The Hartree–Fock weight in trans-HNOH⁺, from energy moments

HNOH⁺ is a chain H–N–O–H′ with dihedral angle τ (0° is cis), with z pointing from N to O and H in the yz plane on the +y side. It has N–H = 1.05 Å, N–O = 1.22 Å, O–H′ = 1.01 Å, ∠HNO = 106°, ∠H′ON = 111° and τ = 180°. Ĥ is the Coulomb Hamiltonian of 8 electrons (8 more are frozen) in 8 orbitals: 5a′² 6a′² 1a″² 7a′² of Hartree–Fock (RHF) in cc-pVDZ, and the 4 virtual combinations closest to the STO-3G space. Its rounded integrals define a finite-basis problem, not the continuum one. Energies are in mEh, with totals counted from E(RHF) = −130.060 Eh. The Fock levels are 5a′ −1106 (61% on O), 6a′ −1097 (43% on N), 1a″ −974 (73% on O), 7a′ −826 (61% on N), 2a″ −210 (73% on N), 8a′ 129 (62% on H′), 9a′ 204 (55% on H) and 10a′ 345 (53% on N). Percentages are uncertified weights of orbitals on atoms and, below, of vectors in excitations i → a of the RHF determinant (only the largest are listed).

ψ is the lowest of 924 ¹A′ states (in Cs), with energy E₀. Bound w = |⟨Φ|ψ⟩|², for the RHF determinant Φ, from its Lanczos coefficients a_k (diagonal) and b_k, which encode its energy moments, and a sharp floor under the second level. Bounds are rounded outwards. Widths are taken from the printed bounds; other table entries, intermediate steps and diagnostics use unrounded values.

As exceptions, (V/D)², the share of the variance and the share of the slack come from the printed numbers.

The second ¹A′ level (91% 7a′² → 2a″²), rounded down, is β = 236. A verified Cholesky factorization of Ĥ − β plus a rank-one term proves that only ψ lies below it (this step needs the whole matrix, and is not timed below). So w is Φ's whole weight below 236. These are the heaviest excitations in ψ, each with the norm V and mean energy D of its part of ĤΦ, and the first-order weight (V/D)² (all uncertified):
excitation | coupling V | energy D | (V/D)² | weight in ψ
1a″² → 2a″² | 159 | 959 | 0.027 | 0.023
6a′ 1a″ → 2a″ 10a′ | 190 | 1582 | 0.014 | 0.0098
1a″ → 2a″ | 0 | – | 0 | 0.0081
7a′² → 2a″² | 32 | 325 | 0.0097 | 0.0045
1a″ 7a′ → 2a″ 10a′ | 76 | 1173 | 0.0042 | 0.0030

Their V² make up 50% of the variance, b₁² = 370.91². With a₁ = 0, Cantelli's inequality gives w ≥ 236²/(236² + 370.91²) ≈ 0.288. Next, a₂ = 1851.56, so the Ritz values are 925.78 ∓ √(925.78² + 370.91²) = −71.54 and 1923.10. As E₀ is below the first, averaging (Ĥ − 1923.10)² in Φ gives w ≤ (370.91² + 1923.10²)/1994.64² ≈ 0.965 (Gauss). For the other side, the pivots of the Lanczos matrix minus β start from d₁ = −236, with d₂ = 1851.56 − 236 + 370.91²/236 = 2198.5. Closing the chain with a* = β + b₂²/d₂ = 236 + 765.57²/2198.5 = 502.6 makes β an eigenvalue, with the levels −130.3, 236 and 2248.5 (Gauss–Radau) and the lowest eigenvector (1, −0.3513, 0.4250). No spectrum with these moments has less weight below β (Chebyshev–Markov–Stieltjes), so w ≥ 1/(1 + 0.3513² + 0.4250²) ≈ 0.766.

Repeating this for 10 steps (5 ms to find a_k and b_k), the lowest levels also enclose E₀ (Lehmann, Ritz). The last column uses the uncertified w = 0.92846:
k | a_k | b_k | d_k | a* | E₀ ≥ | E₀ ≤ | w ≥ | w ≤ | width/(1 − w)
1 | 0 | 371 | −236 | −347 | −583.0 | 0 | 0.288 | 1 | 10
2 | 1852 | 766 | 2198 | 503 | −130.4 | −71.5 | 0.766 | 0.965 | 2.8
3 | 2530 | 1392 | 2028 | 1192 | −96.5 | −80.5 | 0.880 | 0.952 | 1.0
4 | 2802 | 1593 | 1610 | 1812 | −90.7 | −84.1 | 0.906 | 0.943 | 0.52
5 | 3857 | 1836 | 2045 | 1885 | −88.6 | −85.8 | 0.917 | 0.937 | 0.28
6 | 4068 | 2148 | 2184 | 2348 | −87.8 | −86.5 | 0.9228 | 0.9327 | 0.14
7 | 4642 | 1978 | 2294 | 1941 | −87.42 | −86.86 | 0.9256 | 0.9305 | 0.068
8 | 4127 | 1861 | 2186 | 1820 | −87.25 | −87.01 | 0.9271 | 0.9295 | 0.034
9 | 3558 | 1641 | 1738 | 1785 | −87.177 | −87.082 | 0.9278 | 0.9289 | 0.015
10 | 3815 | 1551 | 2030 | 1421 | −87.143 | −87.108 | 0.92818 | 0.92862 | 0.0062

At k = 3, 67% of the slack is in the lower bound, whose spectrum puts 0.085 at 236. The true second level has 0.0016, and the heaviest excited levels have 0.019 at 339 (73% 1a″ → 2a″), 0.0042 at 808 (48% 1a″² → 2a″²) and 0.0034 at 1446 (21% 6a′ 1a″ → 2a″ 10a′), uncertified. Lowering β to 74 or −22 would leave w ≥ 0.734 or 0.315. Knowing E₀ = −87.12 would give Eckart's w ≥ 236/323.12 ≈ 0.730, and Gordon's w ≤ 1/(1 + (87.12/370.91)²) ≈ 0.948, and then [0.903, 0.937] at k = 2, [0.920, 0.932] at k = 3 and [0.9251, 0.9298] at k = 4.

Varying N–O, with new orbitals each time:
N–O | b₁ | a₂ | b₂ | β | w ≥ (Cantelli) | w at k = 2 | w later | heaviest excitation
1.10 Å | 352 | 1974 | 788 | 294 | 0.410 | [0.831, 0.971] | [0.9467, 0.9508] at k = 6 | 1.9% 1a″² → 2a″²
1.22 Å | 371 | 1852 | 766 | 236 | 0.288 | [0.766, 0.965] | [0.9256, 0.9305] at k = 7 | 2.3% 1a″² → 2a″²
1.40 Å | 390 | 1688 | 804 | 151 | 0.130 | [0.595, 0.954] | [0.8653, 0.8702] at k = 9 | 3.4% 1a″ → 2a″
1.60 Å | 366 | 1458 | 795 | 27 | 0.005 | [0.233, 0.947] | [0.6796, 0.6828] at k = 13 | 14% 1a″ → 2a″
2.00 Å | 298 | 1223 | 694 | −84 | none | [0, 0.950] | [0.1607, 0.1635] at k = 17 | 41% 1a″ 7a′ → 8a′ 2a″

So w falls at each step from 1.10 Å to 2.00 Å.